Contact forces on a line: energy bounds for AAB, AAC and AABC with masses 1 : 2 : 1

Particles on a continuous line, at zero total momentum, have H = Σpᵢ²/2mᵢ − Σgᵢⱼ δ(xᵢ − xⱼ), with ħ = 1, masses m_A = 1, m_B = 2 and m_C = 1, and couplings g_AA = 1, g_AB = 1, g_AC = 2 and g_BC = 2. Like particles are bosons. Bound the bottom E of the spectrum of AAB, AAC and AABC, and test its stability.

Bounds given as decimals are rounded outwards (lower ones down, upper ones up), and decimal values of ε down. Percentages come from the printed numbers.

Pairs. If the kinetic energy is shared out as Σaᵢⱼpᵢⱼ², with pᵢⱼ conjugate to xᵢ − xⱼ, each attractive pair contributes at least −g²/4a. With μ the reduced mass, the naive a = 1/[2μ(N − 1)], for N particles, drops the pairs' overall motion, and Hall and Post's a = (mᵢ + mⱼ)/(2μΣm) does not. Their optimized version also mixes spectators' momenta into each pᵢⱼ (particles are numbered alphabetically). Percentages are gaps to the best upper bound, relative to its size.
For AAB, the attractive pairs AA and AB get a = (1/2, 3/8) and E ≥ −1/2 + 2 × (−2/3) = −11/6 (50%), or a = (1/2, 9/16) and E ≥ −1/2 + 2 × (−4/9) = −25/18 (14%). With p₁₂ = (p₁ − p₂)/2 and p₁₃ = (p₁ − p₃)/2 − (1/8)p₂, the shares can be a = (0.5867, 0.5289), rounded down, and E ≥ −1.372 (12%).
For AAC, the attractive pairs AA and AC get a = (1/2, 1/2) and E ≥ −1/2 + 2 × (−2) = −9/2 (57%), or a = (2/3, 2/3) and E ≥ −3/8 + 2 × (−3/2) = −27/8 (18%). With p₁₂ = (p₁ − p₂)/2 and p₁₃ = (p₁ − p₃)/2 − (1/9)p₂, the shares can be a = (0.4192, 0.7776), rounded down, and E ≥ −3.169 (11%).
For AABC, the attractive pairs AA, AB, AC and BC get a = (1/3, 1/4, 1/3, 1/4) and E ≥ −3/4 + 2 × (−1) + 2 × (−3) − 4 = −51/4 (90%), or a = (2/5, 9/20, 2/5, 9/20) and E ≥ −5/8 + 2 × (−5/9) + 2 × (−5/2) − 20/9 = −215/24 (34%). With p₁₂ = (p₁ − p₂)/2, p₁₃ = (p₁ − p₃)/2 − (1/8)(p₂ + p₄), p₁₄ = (p₁ − p₄)/2 − (1/8)(p₂ + p₃) and p₃₄ = (p₃ − p₄)/2, the shares can be a = (0.3164, 0.2708, 0.6041, 0.5039), rounded down, and E ≥ −7.932 (18%).

Orderings. Cut space into the orderings of the particles, and split each contact's g into shares y and y′ for the two orderings that meet there. In one ordering, give the particles numbers u that step up by y from left to right. Completing the squares |∂ᵢΨ + 2mᵢuᵢΨ|², with Σmu shifted to 0, absorbs those shares and leaves the energy ε = −2[Σmu² − (Σmu)²/Σm], so E ≥ min ε. One choice is y = g/2. Another is Barta's, 2mᵢuᵢ = −∂ᵢ ln ψ for ψ = exp(−Σκᵢⱼ|xᵢ − xⱼ|) with κ = μg, and then ε is ψ's local energy. Mirror images are counted together.
For AAB, κ = 1/2 (AA) and 2/3 (AB).
ordering | ε for y = g/2 | 2mu from ψ | its ε
AAB | −11/8 | −7/6, −1/6, 4/3 | −41/36
ABA | −1 | −7/6, 0, 7/6 | −49/36
Halving is limited by AAB, where u = (0, 1/2, 1) and E ≥ −2[9/4 − (5/2)²/4] = −11/8 (13%). Barta's choice is limited by ABA, and gives E ≥ −49/36 (11%).
For AAC, κ = 1/2 (AA) and 1 (AC).
ordering | ε for y = g/2 | 2mu from ψ | its ε
AAC | −7/3 | −3/2, −1/2, 2 | −13/4
ACA | −4 | −3/2, 0, 3/2 | −9/4
Halving is limited by ACA, where u = (0, 1, 2) and E ≥ −2[5 − 3²/3] = −4 (40%). Barta's choice is limited by AAC, and gives E ≥ −13/4 (14%).
For AABC, κ = 1/2 (AA), 2/3 (AB), 1 (AC) and 4/3 (BC).
ordering | ε for y = g/2 | 2mu from ψ | its ε
AABC | −22/5 | −13/6, −7/6, 0, 10/3 | −103/12
AACB | −52/5 | −13/6, −7/6, 2/3, 8/3 | −181/36
ABAC | −23/5 | −13/6, −4/3, 1/6, 10/3 | −301/36
ABCA | −8 | −13/6, −4/3, 4/3, 13/6 | −217/36
ACAB | −47/5 | −13/6, −4/3, 5/6, 8/3 | −193/36
BAAC | −28/5 | −8/3, −5/6, 1/6, 10/3 | −277/36
Halving is limited by AACB, where u = (0, 1/2, 3/2, 5/2) and E ≥ −2[15 − 7²/5] = −52/5 (55%). Barta's choice is limited by AABC, and gives E ≥ −103/12 (28%).

Best shares. Maximizing min ε, with y + y′ ≥ g at each contact, is a convex problem, whose solution is rounded here. The last column compares its multipliers with the orderings' probabilities in the best one-term trial state shown below, each rounded so that they add up to 1. For AAB:
ordering | y | ε | probability
AAB | 0.5, 0.447 | −1.222 | 0.613 / 0.636
ABA | 0.553, 0.553 | −1.224 | 0.387 / 0.364
So E ≥ −1.224, and with six decimals in y, E ≥ −1.2223 (0.11%, 0.05 s).
For AAC:
ordering | y | ε | probability
AAC | 0.5, 1.153 | −2.875 | 0.644 / 0.627
ACA | 0.847, 0.847 | −2.870 | 0.356 / 0.373
So E ≥ −2.875, and with six decimals in y, E ≥ −2.873 (0.42%, 0.01 s).
For AABC:
ordering | y | ε | probability
AABC | 0.5, 0.578, 1.376 | −6.748 | 0.181 / 0.162
AACB | 0.5, 0.912, 0.624 | −6.746 | 0.155 / 0.173
ABAC | 0.669, 0.422, 1.374 | −6.743 | 0.175 / 0.157
ABCA | 0.692, 1, 0.626 | −6.750 | 0.210 / 0.221
ACAB | 0.633, 1.088, 0.308 | −6.747 | 0.152 / 0.168
BAAC | 0.331, 0.5, 1.367 | −6.747 | 0.127 / 0.119
So E ≥ −6.750, and with six decimals in y, E ≥ −6.747 (0.78%, 0.03 s).

Upper bounds. The state exp(−Σ c × gap between neighbours) is continuous if each rate c depends only on the two groups that the gap separates, and an ordering then has weight Π1/c, as does its mirror image.
For AAB, ψ has c = 7/6 (A|AB) and 4/3 (B|AA), and the weighted mean of its ε gives E ≤ −1.219. A sum of six such terms gives −1.2209 (0.06 s).
For AAC, ψ has c = 3/2 (A|AC) and 2 (C|AA), and the weighted mean of its ε gives E ≤ −57/20. Rates (1.6, 1.9) give −2.854, and a sum of six such terms gives −2.861 (0.1 s).
For AABC, ψ has c = 13/6 (A|ABC), 8/3 (B|AAC), 10/3 (C|AAB), 10/3 (AA|BC) and 7/2 (AB|AC), and the weighted mean of its ε gives E ≤ −6.634. Rates (2.2, 2.9, 3.1, 3.4, 3.5) give −6.680, and a sum of six such terms gives −6.695 (1.3 s).

Result. The same method bounds the fragments, whose energies are the break-up thresholds. For AAB, −1.2223 ≤ E ≤ −1.2209. The thresholds obey E(AB) ≥ −1/3 and E(AA) ≥ −1/4, so AAB is stable by at least 0.88. For AAC, −2.873 ≤ E ≤ −2.861. The thresholds obey E(AC) ≥ −1 and E(AA) ≥ −1/4, so AAC is stable by at least 1.8. For AABC, −6.747 ≤ E ≤ −6.695. The thresholds obey E(ABC) ≥ −3.458, E(AAC) ≥ −2.873, E(BC) + E(AA) ≥ −1.584 and E(AC) + E(AB) ≥ −1.334, and the rest are no lower than the last, so AABC is stable by at least 3.2.